Weighted clusters for the SU(3) Heisenberg model on a five-coordinated tetragonal net, J = (1, 1, 1)

SU(3) spins, each with three colours, sit on an infinite five-coordinated tetragonal net. Its 3D cell has eight sites (A1 to A8), and A6(1,1,0) is A6 shifted by (1,1,0) cells. Each cell's 20 bonds form three symmetry classes:
class 1, J₁ = 1: A1–A5, A1–A6(1,1,0), A2–A3, A2–A4, A3–A7, A4–A7, A5–A8(1,1,1), A6–A8(0,0,1) (making squares)
class 2, J₂ = 1: A1–A2, A1–A7(1,0,0), A2–A8, A3–A5, A3–A6(0,1,0), A4–A5(−1,−1,−1), A4–A6, A7–A8(0,0,1) (making chains)
class 3, J₃ = 1: A1–A3(1,0,0), A2–A5, A4–A8, A6–A7 (making dimers)
H = Σ J Pᵢⱼ counts each bond once. Pᵢⱼ swaps two sites' colours. Bound the ground-state energy per site, e.

Bounds are rounded outwards (lower ones down, upper ones up). Unless stated otherwise, gaps and percentages come from the printed numbers.

Let p₁, p₂, p₃ be the means of ⟨P⟩ over each class. Then e = p₁ + p₂ + 0.5 p₃. The contents of Young diagrams with at most three rows show 2p₁ + 2p₂ + p₃ ≥ −2 on a five-arm star (A1, A2, A5, A3(1,0,0), A7(1,0,0), A6(1,1,0)). Multiplying by 0.5 gives e ≥ −1.0000.

Any state bounds e from above. These repeat a unit along the given cell vectors, perhaps with commuting or disjoint gates on top, so that interval arithmetic can evaluate them on the infinite lattice.
optimized unit | repeated by | e ≤
24 unentangled spins | (1,1,0) (1,−1,1) (0,1,1) | 10⁻⁶
one 9-site, one 8-site and one 7-site cluster | (1,1,0) (1,−1,1) (0,1,1) | −0.4837
one 9-site, one 8-site and one 7-site cluster joined by seven 3-site gates | (1,1,0) (1,−1,1) (0,1,1) | −0.6092

For Anderson's cluster bound, spread one cell's total couplings, 8 for p₁, 8 for p₂ and 4 for p₃, over the matching terms in a cluster, to make an operator W. Averaged over its symmetry copies, ⟨W⟩ = 8e in the ground state, so e ≥ λ/8 for its lowest eigenvalue λ. The weights can be tuned, and other terms added with weights that cancel over equivalent places, since neither changes that average. These are five of 38 clusters tried with tuned weights, each the best trade-off of bound and simplicity in its size range, except IV, picked as a weaker contrast:
I, A1 with three of its five neighbours and one further site: A1, A6(1,1,0), A3(1,0,0), A7(1,0,0), A7(1,1,0)
II, A1 with its five neighbours and one further site: A1, A6(1,1,0), A3(1,0,0), A5, A2, A7(1,0,0), A4(1,0,0)
III, a class-3 bond with its six neighbours: A1, A3(1,0,0), A7(1,0,0), A6(1,1,0), A5, A2(1,0,0), A2, A5(1,0,0)
IV, a class-1 square with four of its eight neighbours: A1, A5, A8(1,1,1), A6(1,1,0), A2, A3(1,0,0), A7(1,1,0), A4(1,1,1)
V, A1 with its five neighbours and five further sites: A1, A6(1,1,0), A3(1,0,0), A5, A2, A7(1,0,0), A8(1,1,1), A4(1,1,1), A7(1,1,0), A3, A4(1,1,0)

The table has certified lower bounds on e, with the number of free weights in brackets. The gap is from a row's best bound to the best trial state's energy, relative to 1.4425, that state's depth below the infinite-temperature energy 5/6.
cluster | sites | bonds by class | equal weights | tuned weights | added pair terms | added three-site terms | gap | seconds
I | 5 | 2+2+2 | −1.4069 | −1.3165 (3) | none free | −1.3165 (5) | 49% | 0.1
II | 7 | 4+3+2 | −1.3287 | −1.0000 (6) | −1.0000 (8) | −0.9964 (14) | 27% | 0.6
III | 8 | 4+4+3 | −1.2762 | −0.9957 (3) | none free | −0.9956 (4) | 27% | 0.6
IV | 8 | 4+4+4 | −1.2611 | none free | none free | none free | 45% | 0.1
V | 11 | 7+7+4 | −1.1991 | −0.9619 (15) | −0.9511 (39) | not run | 24% | 21
On V, tuned weights close 40% of the gap from −1.1991 and added pair terms 1.8%. The 7 sites of II beat the 8 of IV by 0.2647.

Number the sites of V from 1 to 11. Each row's terms share its weight evenly.
for | terms | equal weight | mean in a ground state of that W | tuned weight
p₁ | 1–2 | 8/7 | 0.051 | 2.54
p₁ | 1–4 | 8/7 | 0.061 | 2.63
p₁ | 2–7 | 8/7 | −0.037 | 1.4
p₁ | 3–6 | 8/7 | −0.907 | −0.01
p₁ | 4–7 | 8/7 | −0.470 | 1.42
p₁ | 5–10 | 8/7 | −0.912 | 0.03
p₁ | 9–11 | 8/7 | −0.851 | −0.01
p₂ | 1–5 | 8/7 | −0.029 | 1.26
p₂ | 1–6 | 8/7 | −0.827 | 1.41
p₂ | 2–3 | 8/7 | 0.033 | 1.15
p₂ | 2–11 | 8/7 | −0.778 | 1.36
p₂ | 4–8 | 8/7 | −0.557 | 1.18
p₂ | 4–10 | 8/7 | −0.426 | 1.42
p₂ | 7–9 | 8/7 | −0.054 | 0.22
p₃ | 1–3 | 1 | −0.900 | 1.29
p₃ | 2–9 | 1 | −0.905 | 1.16
p₃ | 4–5 | 1 | −0.399 | 1.26
p₃ | 7–8 | 1 | −0.870 | 0.29
Equal weights let p₁ be −0.912 on 5–10 but 0.061 on the equivalent 1–4. Tuning gives these two terms the weights 0.030 and 2.6, and both means become −0.296 in a mixture of the tuned W's lowest states. For the Young diagrams [4,4,3], [5,3,3], [7,2,2], [6,3,2], [5,4,2], W's lowest levels are −7.6957, −7.6953, −7.6374, −7.5505, −7.4524, and no other sector goes below the least of them. With these rounded weights, interval Cholesky factorization proves W ≥ −7.6957, so e ≥ −0.9620. The table's −0.9619 comes from a separate certificate, with the weights tuned to seven decimals.

That optimum still tells apart operators that the lattice makes equivalent. Added terms equalize the sets (a) and (b) in turn, each the best of up to four tried, using five of the 24 further free weights.
set | added terms | mean just before its turn | weight
(a) | P on 2–10 | 0.177 | 0.092
(a) | P on 4–11 | 0.218 | 0.262
(a) | P on 6–7 | −0.161 | −0.354
(b) | P on 1–8 | 0.310 | 0.053
(b) | P on 2–5 | 0.363 | 0.057
(b) | P on 3–7 | 0.190 | −0.111
(b) | P on 4–9 | 0.349 | 0.001
The 18 earlier weights are now 2.476, 2.611, 1.392, 0.003, 1.477, 0.043, −0.002, 1.215, 1.275, 1.234, 1.347, 1.319, 1.494, 0.116, 1.218, 1.228, 1.428, 0.126. With this rounding, W ≥ −7.6166, so e ≥ −0.9521, a gain of 0.0099. With unrounded weights, the two steps bring 89% and 11% of the gain. The table's −0.9511 comes from a separate certificate, with all 39 free weights tuned to seven decimals.

The best lower bound is the table's entry for V with added pair terms, whose certificate isn't printed. So −0.9511 ≤ e ≤ −0.6092, which is 0.6092 to 0.9511 below the unentangled state's 0. Diagonalizing 8 sites with periods (1,0,0) (0,1,0) (0,0,1) gives an uncertified −0.5000, which the upper bound rules out for the infinite lattice.
uncertified mean | optimum of cluster V | best trial state | difference × coefficient in e
p₁ | −0.3050 | −0.2075 | 0.0975
p₂ | −0.3746 | −0.1372 | 0.2374
p₃ | −0.5430 | −0.5291 | 0.0070
The last column adds up to 0.3419, which is cluster V's gap.

Retuning cluster III, without added terms, at other values of J₂ gives these bounds, beside its uncertified means:
J₂ | e ≥ | p₁ | p₂ | p₃
0.25 | −0.8790 | −0.76 | 0.10 | −0.29
0.5 | −0.8803 | −0.63 | −0.10 | −0.40
0.75 | −0.9224 | −0.50 | −0.23 | −0.51
1.25 | −1.1103 | −0.24 | −0.53 | −0.40
1.5 | −1.2626 | −0.11 | −0.68 | −0.25
2 | −1.6589 | 0.07 | −0.87 | 0.02
Used as a trial state at another J₂, the original ground state has energy e + (p₂)(J₂ − 1), which can't be below that row's bound. Since e ≤ −0.6092, J₂ = 0.25 gives p₂ ≤ (−0.8790 + 0.6092)/(−0.75) ≤ 0.360.